Spin-3/2 Ising model on the compressed body-centred tetragonal lattice, with J₁, J₂, J₃, h and D

The infinite compressed body-centred tetragonal lattice consists of the integer points (x, y, z) with all three coordinates even or all odd, with metric R² = 2x² + 2y² + z². Each site has a doubled spin S = ±1 or ±3, and H = Σ J SᵢSⱼ + Σ D Sᵢ² − Σ h Sᵢ, counting each pair once, with couplings labelled by symmetry class.

class | R² | example | pairs per site
1 | 4 | (0,0,0) to (0,0,2) | 1
2 | 5 | (0,0,0) to (1,1,1) | 4
3 | 8 | (0,0,0) to (2,0,0) | 2

Bound the ground-state energy per site, E₀, for (J₁, J₂, J₃, h, D) = (5, 3, −1, 96, 6), (3, 2, 2, 73, 1), (8, 4, 6, 61, 15) and (12, 7, −4, 31, 18).

With spatial averages M = ⟨S⟩, Q = ⟨S²⟩ and C = ⟨SᵢSⱼ⟩, the energy per site is E = J₁C₁ + 4J₂C₂ + 2J₃C₃ − hM + DQ. An inequality that holds in every state of a small cluster can be averaged over all the cluster's symmetry images. That makes it a linear constraint on these moments in any configuration, periodic or not. Below, a, b, c, … are the values on a cluster's sites, in order, and brackets give the classes of their pairs. Each step adds a constraint that the last optimum violates, and minimizes E again. The steps were picked from a wider search, with the final certificate known.

For (5, 3, −1, 96, 6), E = −96M + 6Q + 5C₁ + 12C₂ − 2C₃. Term by term, E ≥ −453 at the moments (M, Q, C₁, C₂, C₃) = (3, 1, −9, −9, 9).
On the site a (0,0,0), ⟨(a−2)²⟩ = 4 − 4M + Q ≥ 1, as the sum is odd, so L₁ = 3 − 4M + Q ≥ 0. It was −8 at the last optimum; now linear programming gives E ≥ −405 at (3, 9, −9, −9, 9).
On (0,0,0), (1,1,1) [in class 2], −3a − 3b + ab ≥ −9 in all 4² states, so L₂ = 9 − 6M + C₂ ≥ 0. It was −18; now E ≥ −189 at (3, 9, −9, 9, 9).
On (0,0,0), (0,0,2) [in class 1], −3a − 3b + ab ≥ −9 in all 4² states, so L₃ = 9 − 6M + C₁ ≥ 0. It was −18; now E ≥ −165 at (0, 1, −9, −9, 9).
On (0,0,0), (2,0,0) [in class 3], (a−b+1)² ≥ 1 gives L₄ = Q − C₃ ≥ 0. It was −8; now E ≥ −149 at (0, 1, −9, −9, 1).
On the triangle a (0,0,0), b (1,1,1), c (0,0,2) [ac in class 1; ab, bc in 2], (a+b+c−4)² ≥ 1 gives L₅ = 15 − 24M + 3Q + 2C₁ + 4C₂ ≥ 0. It was −36; now E ≥ −121 at (2, 5, 3, 3, 5).
On the sites of L₅, (a+b+c−6)² ≥ 1 gives L₆ = 35 − 36M + 3Q + 2C₁ + 4C₂ ≥ 0. It was −4; now E ≥ −353/3 at (5/3, 19/3, 1, 1, 19/3).
The certificate is E + 353/3 = (20/3)L₂ + (7/3)L₃ + 2L₄ + (1/2)L₅ + (5/6)L₆, in which no term is negative. From above, a search of periodic cells suggests S = −1 where z ≡ 0 mod 3; otherwise S = +3 (3-site cell). Per cell SᵢSⱼ sums to 3 over 3, 12 over 12 and 38 over 6 pairs, which matches the optimum, so E₀ = −353/3.
Relative to the ordering energy (a uniformly random configuration’s energy minus this one’s), 30 + 353/3 = 443/3, the gap went 227%, 195%, 48%, 32%, 21%, 2.3%, 0, and dropping one constraint reopens it to 14% (L₂), 6.3% (L₃), 3.6% (L₄), 6.8% (L₅) or 2.3% (L₆). For general couplings the multipliers are (12J₂ − 8J₃ − 4D)/3 on L₂, (3J₁ − 4J₃ − 2D)/3 on L₃, −2J₃ on L₄, (6J₁ + 24J₂ − h)/12 on L₅ and (8J₃ + h + 4D − 6J₁ − 24J₂)/12 on L₆. Varying h alone, the proof holds for 86 ≤ h ≤ 102. Below 86 the structure is beaten by S = −3 where z ≡ 0 mod 3; otherwise S = +3 (3-site cell), with moments (1, 9, −3, −3, 9).

For (3, 2, 2, 73, 1), E = −73M + Q + 3C₁ + 8C₂ + 4C₃. With L₁ to L₆, E ≥ −147 at (3, 9, 9, 9, −9).
On the sites of L₄, −3a − 3b + ab ≥ −9 in all 4² states, so L₇ = 9 − 6M + C₃ ≥ 0. It was −18; now E ≥ −109 at (1, 9, −3, −3, −3).
On the tetrahedron a (0,0,0), b (2,0,0), c (1,−1,1), d (1,1,1) [ac, ad, bc, bd in 2; ab, cd in 3], ⟨(a+b+c+d−5)²⟩ = 25 − 40M + 4Q + 8C₂ + 4C₃ ≥ 1, so L₈ = 6 − 10M + Q + 2C₂ + C₃ ≥ 0. It was −4; now E ≥ −201/2 at (3/2, 9, 0, 0, 0).
The certificate is E + 201/2 = (15/4)L₂ + 3L₃ + (15/8)L₇ + (17/8)L₈ + (9/8)(9 − Q). Take S = −3 where x + y + z ≡ 0 mod 4; otherwise S = +3 (4-site cell). Per cell SᵢSⱼ sums to 0 over 4, 0 over 16 and 0 over 8 pairs, which matches the optimum, so E₀ = −201/2.
Relative to the ordering energy, 5 + 201/2 = 211/2, the gap went 44%, 8.1%, 0, and dropping one constraint reopens it to 7.1% (L₂), 8.7% (L₃), 21% (L₇) or 8.1% (L₈). The simpler choice of S = −1 where z ≡ 0 mod 3; otherwise S = +3 (3-site cell) has moments (5/3, 19/3, 1, 1, 19/3), so the certificate's nonzero terms are L₇ = 16/3, L₈ = 4 and 9 − Q = 8/3, and it lies (15/8)·(16/3) + (17/8)·4 + (9/8)·(8/3) = 43/2 above the lower bound.

For (8, 4, 6, 61, 15), E = −61M + 15Q + 8C₁ + 16C₂ + 12C₃. With L₁ to L₈, E ≥ −187 at (−2, 1, −9, −9, −9).
On the sites of L₂, (a+b−1)² ≥ 1 gives L₉ = −2M + Q + C₂ ≥ 0. It was −4; now E ≥ −485/3 at (−2/3, 1, −9, −7/3, −9).
On the sites of L₄, (a+b−1)² ≥ 1 gives L₁₀ = −2M + Q + C₃ ≥ 0. It was −20/3; now E ≥ −285/2 at (−3/2, 6, −9, −9, −9).
On the sites of L₈, ⟨(a+b+c+d−3)²⟩ = 9 − 24M + 4Q + 8C₂ + 4C₃ ≥ 1, so L₁₁ = 2 − 6M + Q + 2C₂ + C₃ ≥ 0. It was −10; now E ≥ −335/4 at (−1/4, 1, −9, −3/2, −3/2).
On the sites of L₃, (a+b−1)² ≥ 1 gives L₁₂ = −2M + Q + C₁ ≥ 0. It was −15/2; now E ≥ −64 at (−3, 3, −9, −7, −9).
On the sites of L₈, ⟨(a+b+c+d−1)²⟩ = 1 − 8M + 4Q + 8C₂ + 4C₃ ≥ 1, so L₁₃ = −2M + Q + 2C₂ + C₃ ≥ 0. It was −14; now E ≥ −91/2 at (1/2, 7, −6, 0, −6).
The certificate is E + 91/2 = 5L₃ + 4L₁₀ + (1/4)L₁₁ + 3L₁₂ + (31/4)L₁₃. Take S = −3 where x + y + z ≡ 0 mod 4; S = −1 for 3; otherwise S = +3 (4-site cell). Per cell SᵢSⱼ sums to −24 over 4, 0 over 16 and −48 over 8 pairs, which matches the optimum, so E₀ = −91/2.
Relative to the ordering energy, 75 + 91/2 = 241/2, the gap went 117%, 96%, 80%, 32%, 15%, 0, and dropping one constraint reopens it to 1.7% (L₃), 0.21% (L₁₁), 20% (L₁₂) or 15% (L₁₃). Dropping just L₁₀ costs nothing. As C₂ = −(1/2)L₁₀ + (1/2)L₁₃, any configuration within ε of E₀ has −(1/8)ε ≤ C₂ ≤ (2/31)ε.

For (12, 7, −4, 31, 18), E = −31M + 18Q + 12C₁ + 28C₂ − 8C₃. With L₁ to L₁₃, E ≥ −258 at (−4/7, 59/7, −9, −9, 59/7).
On the sites of L₅, (a+b+c−2)² ≥ 1 gives L₁₄ = 3 − 12M + 3Q + 2C₁ + 4C₂ ≥ 0. It was −132/7; now E ≥ −214 at (−8/3, 19/3, −9, −9, 19/3).
On the sites of L₅, ab + ac + bc ≥ −9 in all 4³ states, so L₁₅ = 9 + C₁ + 2C₂ ≥ 0. It was −18; now E ≥ −78 at (0, 5, 1, −5, 5).
On the sites of L₅, −6a − 8b − 6c + 3a² + 5b² + 3c² + 8ab + 6ac + 8bc ≥ −3 in all 4³ states, so L₁₆ = 3 − 20M + 11Q + 6C₁ + 16C₂ ≥ 0. It was −16; now E ≥ −72 at (2/3, 23/3, 1, −5, 23/3).
On a (0,0,−2), b (1,1,−1), c (0,0,0), d (1,1,1), e (0,0,2), f (1,1,3), add these lines, whose means follow the arrows:
  −6(a + f) − 12(b + c + d + e) → −60M
  3(b² + c² + d² + e²) → 12Q
  2(ac + bd + ce + df) → 8C₁
  6(bc + cd + de) + 4(ab + ef) → 26C₂
Over 4⁶ states the least sum is −54, so L₁₇ = 27 − 30M + 6Q + 4C₁ + 13C₂ ≥ 0. It was −8; now E ≥ −206/3 at (4/9, 61/9, −5/3, −11/3, 61/9).
The certificate is E + 206/3 = 8L₄ + (107/144)L₁₄ + (215/36)L₁₅ + (23/48)L₁₆ + (5/12)L₁₇. Take S = −3 where z ≡ 0 mod 3; S = +3 for 1; otherwise S = +1 (3-site cell). Per cell SᵢSⱼ sums to −9 over 3, −36 over 12 and 38 over 6 pairs, and the moments are (1/3, 19/3, −3, −3, 19/3), so −206/3 ≤ E₀ ≤ −67. The gap, (5/12)·4 = 5/3, comes from L₁₇ = 4. The search did not close it.
Relative to the ordering energy, 90 + 67 = 157, the gap went 122%, 94%, 7.0%, 3.2%, 1.1%, and dropping one constraint widens it to 19% (L₄), 2.6% (L₁₄), 30% (L₁₅), 6.6% (L₁₆) or 3.2% (L₁₇). The simpler choice of S = −3 where x ≡ 0 mod 2; otherwise S = +3 (2-site cell) has moments (0, 9, 9, −9, 9), so the certificate's nonzero terms are L₁₄ = 12 and L₁₆ = 12, and it lies (107/144)·12 + (23/48)·12 = 44/3 above the lower bound.

The searches whose results were kept took 0.7 s.